Ising model on the pyrochlore lattice, with J₁, J₃, J₄ and h

The infinite pyrochlore lattice has sites (0,0,0), (1,1,0), (1,0,1), (0,1,1), repeated with periods (2,2,0), (2,0,2) and (0,2,2), with metric R² = x² + y² + z². Each site has a spin σ = ±1, and H = Σ J σᵢσⱼ − Σ h σᵢ, counting each pair once, with couplings labelled by symmetry class.

class | R² | example | pairs per site
1 | 2 | (0,0,0) to (1,1,0) | 3
3 | 8 | (0,0,0) to (−2,2,0), no site at its midpoint | 3
4 | 10 | (0,0,0) to (−3,1,0) | 6

Bound the ground-state energy per site, E₀, for (J₁, J₃, J₄, h) = (4, −1, 1, 4), (−5, −3, 4, 1), (12, 4, −3, 23) and (20, 16, 21, 10).

With spatial averages M = ⟨σ⟩ and C = ⟨σᵢσⱼ⟩, the energy per site is E = 3J₁C₁ + 3J₃C₃ + 6J₄C₄ − hM. An inequality that holds in every state of a small cluster can be averaged over all the cluster's symmetry images. That makes it a linear constraint on these moments in any configuration, periodic or not. Below, a, b, c, … are the values on a cluster's sites, in order, and brackets give the classes of their pairs. Each step adds a constraint that the last optimum violates, and minimizes E again. The steps were picked from a wider search, with the final certificate known.

For (4, −1, 1, 4), E = −4M + 12C₁ − 3C₃ + 6C₄. Term by term, E ≥ −25 at the moments (M, C₁, C₃, C₄) = (1, −1, 1, −1).
On the pair a (0,0,0), b (−3,1,0) [in class 4], L₁ = ⟨(1−a)(1−b)⟩ = 1 − 2M + C₄ ≥ 0. It was −2 at the last optimum; now linear programming gives E ≥ −21 at (0, −1, 1, −1).
On the equilateral triangle a (0,0,0), b (1,1,0), c (1,0,1) [all pairs in class 1], ⟨(a+b+c)²⟩ = 3 + 6C₁ ≥ 1, as the sum is odd, so L₂ = 1 + 3C₁ ≥ 0. It was −2; now E ≥ −13 at (0, −1/3, 1, −1).
On (0,0,0), (−3,1,0), (0,1,1) [ac in class 1; ab, bc in 4], (a+b+c)² ≥ 1 gives L₃ = 1 + C₁ + 2C₄ ≥ 0. It was −4/3; now E ≥ −31/3 at (1/3, −1/3, 1, −1/3).
On the regular tetrahedron a (0,0,0), b (1,1,0), c (1,0,1), d (0,1,1) [all pairs in class 1], ⟨(a+b+c+d−1)²⟩ = 5 − 8M + 12C₁ ≥ 1, so L₄ = 1 − 2M + 3C₁ ≥ 0. It was −2/3; now E ≥ −9 at (0, −1/3, 1, −1/3).
The certificate is E + 9 = L₂ + 3L₃ + 2L₄ + 3(1 − C₃), in which no term is negative. From above, a search of periodic cells suggests σ = −1 only where z ≡ 1 mod 2 (4-site cell). Per cell 8 of 12, 0 of 12 and 16 of 24 pairs are antiparallel, which matches the optimum, so E₀ = −9.
Relative to the ordering energy (a uniformly random configuration’s energy minus this one’s), 9, the gap went 178%, 133%, 44%, 15%, 0, and dropping one constraint reopens it to 22% (L₂), 44% (L₃) or 15% (L₄). For general couplings the multipliers are (2J₁ − 2J₄ − h)/2 on L₂, 3J₄ on L₃, h/2 on L₄ and −3J₃ on (1 − C₃). Varying h alone, the proof holds for 0 ≤ h ≤ 6.

For (−5, −3, 4, 1), E = −M − 15C₁ − 9C₃ + 24C₄. With L₁ to L₄, E ≥ −48 at (0, 1, 1, −1).
On (3,−1,0), (0,0,0), (1,1,0) [bc in 1; ac in 3; ab in 4], (a+b−c)² ≥ 1 gives L₅ = 1 − C₁ − C₃ + C₄ ≥ 0. It was −2; now E ≥ −30 at (0, 1, −1, −1).
On (0,0,0), (−2,2,0), (−2,0,2) [all pairs in class 3], (a+b+c)² ≥ 1 gives L₆ = 1 + 3C₃ ≥ 0. It was −2; now E ≥ −217/9 at (1/9, 5/9, −1/3, −7/9).
On the tetrahedron a (0,1,1), b (0,0,0), c (3,−1,0), d (3,2,1) [ab in 1; bc, cd, da in 4], one of a = b, b ≠ c, c ≠ d, d ≠ a must fail. Their failure rates obey (1 − C₁)/2 + 3(1 + C₄)/2 ≥ 1, or L₇ = 2 − C₁ + 3C₄ ≥ 0. It was −8/9; now E ≥ −61/3 at (1/3, 1, −1/3, −1/3).
On the tetrahedron a (2,−1,1), b (1,0,1), c (0,0,0), d (−1,−1,0) [ab, bc, cd in 1; da in 4], one of a = b, b = c, c = d, d ≠ a must fail. Their failure rates obey 3(1 − C₁)/2 + (1 + C₄)/2 ≥ 1, or L₈ = 2 − 3C₁ + C₄ ≥ 0. It was −4/3; now E ≥ −79/4 at (1/4, 1/2, 0, −1/2).
The certificate is E + 79/4 = (1/2)L₁ + 9L₅ + (75/16)L₇ + (7/16)L₈. Take σ = −1 only where x + y − z ≡ 0 mod 8 (8-site cell). Per cell 6 of 24, 12 of 24 and 36 of 48 pairs are antiparallel, which matches the optimum, so E₀ = −79/4.
Relative to the ordering energy, 79/4, the gap went 143%, 52%, 22%, 3.0%, 0, and dropping one constraint reopens it to 3.8% (L₁), 46% (L₅), 14% (L₇) or 3.0% (L₈). As C₄ = −1/2 + (3/8)L₇ − (1/8)L₈, any configuration within ε of E₀ has −1/2 − (2/7)ε ≤ C₄ ≤ −1/2 + (2/25)ε.

For (12, 4, −3, 23), E = −23M + 36C₁ + 12C₃ − 18C₄. With L₁ to L₈, E ≥ −34 at (0, −1/3, −1/3, 1).
On the sites of L₃, (a−b+c)² ≥ 1 gives L₉ = 1 + C₁ − 2C₄ ≥ 0. It was −4/3; now E ≥ −26 at (4/5, 1/5, −1/3, 3/5).
On (0,0,0), (−2,2,0) [in class 3], L₁₀ = ⟨(1−a)(1−b)⟩ = 1 − 2M + C₃ ≥ 0. It was −14/15; now E ≥ −71/3 at (1/3, −1/9, −1/3, 4/9).
On a (1,1,0), b (2,2,0), c (1,0,1), d (0,1,1), e (3,2,1), f (2,3,1), g (2,0,2), k (3,1,2), l (2,1,3) [ab, ac, ad, be, bf, cd, cg, ef, ek, gk, gl, kl in 1; ae, af, ag, bc, bd, bk, ck, cl, dg, eg, el, fk in a further class 2, with R² = 6; ak, bg, ce, df, dl, fl in 3; al, bl, cf, de, dk, fg in 4], ⟨(a+b+c−d+e−f+g+k−l)²⟩ = 9 + 12C₃ − 12C₄ ≥ 1, so L₁₁ = 2 + 3C₃ − 3C₄ ≥ 0. It was −1/3; now E ≥ −112/5 at (2/5, −1/15, −1/5, 7/15).
On a (0,0,0), b (1,1,0), c (1,0,1), d (0,1,1), e (3,2,1), f (3,1,2), g (0,2,2), add these lines, whose means follow the arrows:
  g − (a + b + c + e + f) → −4M
  2ef + ab + ac + ad + bc + dg → 7C₁
  bf + ce → 2C₃
  −(de + df) − 2(eg + fg) → −6C₄
  be + cf − (bg + cg) → 0, in class 2
Over 2⁷ states the least sum is −5, so L₁₂ = 5 − 4M + 7C₁ + 2C₃ − 6C₄ ≥ 0. It was −4/15; now E ≥ −22 at (4/11, −1/11, −3/11, 13/33).
The certificate is E + 22 = (17/2)L₄ + 3L₁₁ + (3/2)L₁₂. Take σ = −1 only at (0,0,0), (1,5,0), (1,0,1), (3,2,1), (2,3,1), (0,5,1), (0,2,2), (1,3,2), with periods (2,0,2), (2,4,−2), (−2,4,2) (16-site cell). Per cell 32 of 48, 32 of 48 and 32 of 96 pairs are antiparallel, and the moments are (0, −1/3, −1/3, 1/3), so E₀ = −22.
Relative to the ordering energy, 22, the gap went 55%, 18%, 7.6%, 1.8%, 0, and dropping one constraint reopens it to 17% (L₄), 1.5% (L₁₁) or 1.8% (L₁₂). The simpler choice of σ = −1 only at (0,0,0), (1,4,1), with periods (2,0,2), (0,2,2), (2,2,−4) (8-site cell) has moments (1/2, 0, 1/3, 1/3), so the certificate's nonzero terms are L₁₁ = 2 and L₁₂ = 5/3, and it lies 3·2 + (3/2)·(5/3) = 17/2 above the lower bound.

For (20, 16, 21, 10), E = −10M + 60C₁ + 48C₃ + 126C₄. With L₁ to L₁₂, E ≥ −408/5 at (1/5, 1/5, −1/3, −3/5).
On the tetrahedron a (0,0,0), b (−3,1,0), c (−3,0,1), d (0,1,1) [ad, bc in 1; ab, ac, bd, cd in 4], ⟨(a+b+c+d−1)²⟩ = 5 − 8M + 4C₁ + 8C₄ ≥ 1, so L₁₃ = 1 − 2M + C₁ + 2C₄ ≥ 0. It was −2/5; now E ≥ −398/5 at (0, 1/5, −1/3, −3/5).
On a (0,0,0), b (4,0,0), c (1,1,0), d (2,2,0), e (−1,3,0), f (1,0,1), g (2,3,1), k (2,0,2), l (1,3,2), m (−1,0,3), o (2,1,3), p (1,2,3), add:
  2(cd + fk) + gl + op → 6C₁
  bd + bk + ce + el + fm + mp → 6C₃
  2(ae + am) + bc + bf + co + cp + de + do + dp + eg + fg + fl + gk + kl + km + mo → 18C₄
Over 2¹² states the least sum is −10, so L₁₄ = 5 + 3C₁ + 3C₃ + 9C₄ ≥ 0. It was −4/5; now E ≥ −78 at (0, −1/3, −1/3, −1/3).
The certificate is E + 78 = 49L₃ + 14L₆ + 5L₁₃ + 2L₁₄. Take σ = −1 only where 2x + y ≡ 0, 1 mod 4 (8-site cell). Per cell 16 of 24, 16 of 24 and 32 of 48 pairs are antiparallel, which matches the optimum, so E₀ = −78.
Relative to the ordering energy, 78, the gap went 4.6%, 2.1%, 0, and dropping one constraint reopens it to 3.8% (L₆) or 2.1% (L₁₄). Dropping just L₃ or L₁₃ costs nothing. For general couplings the multipliers are (18J₁ − 12J₄ − h)/2 on L₃, 2J₁ + J₃ − 2J₄ on L₆, h/2 on L₁₃ and 2J₄ − 2J₁ on L₁₄. Varying h alone, the proof holds for 0 ≤ h ≤ 108.

The searches whose results were kept took 2 s.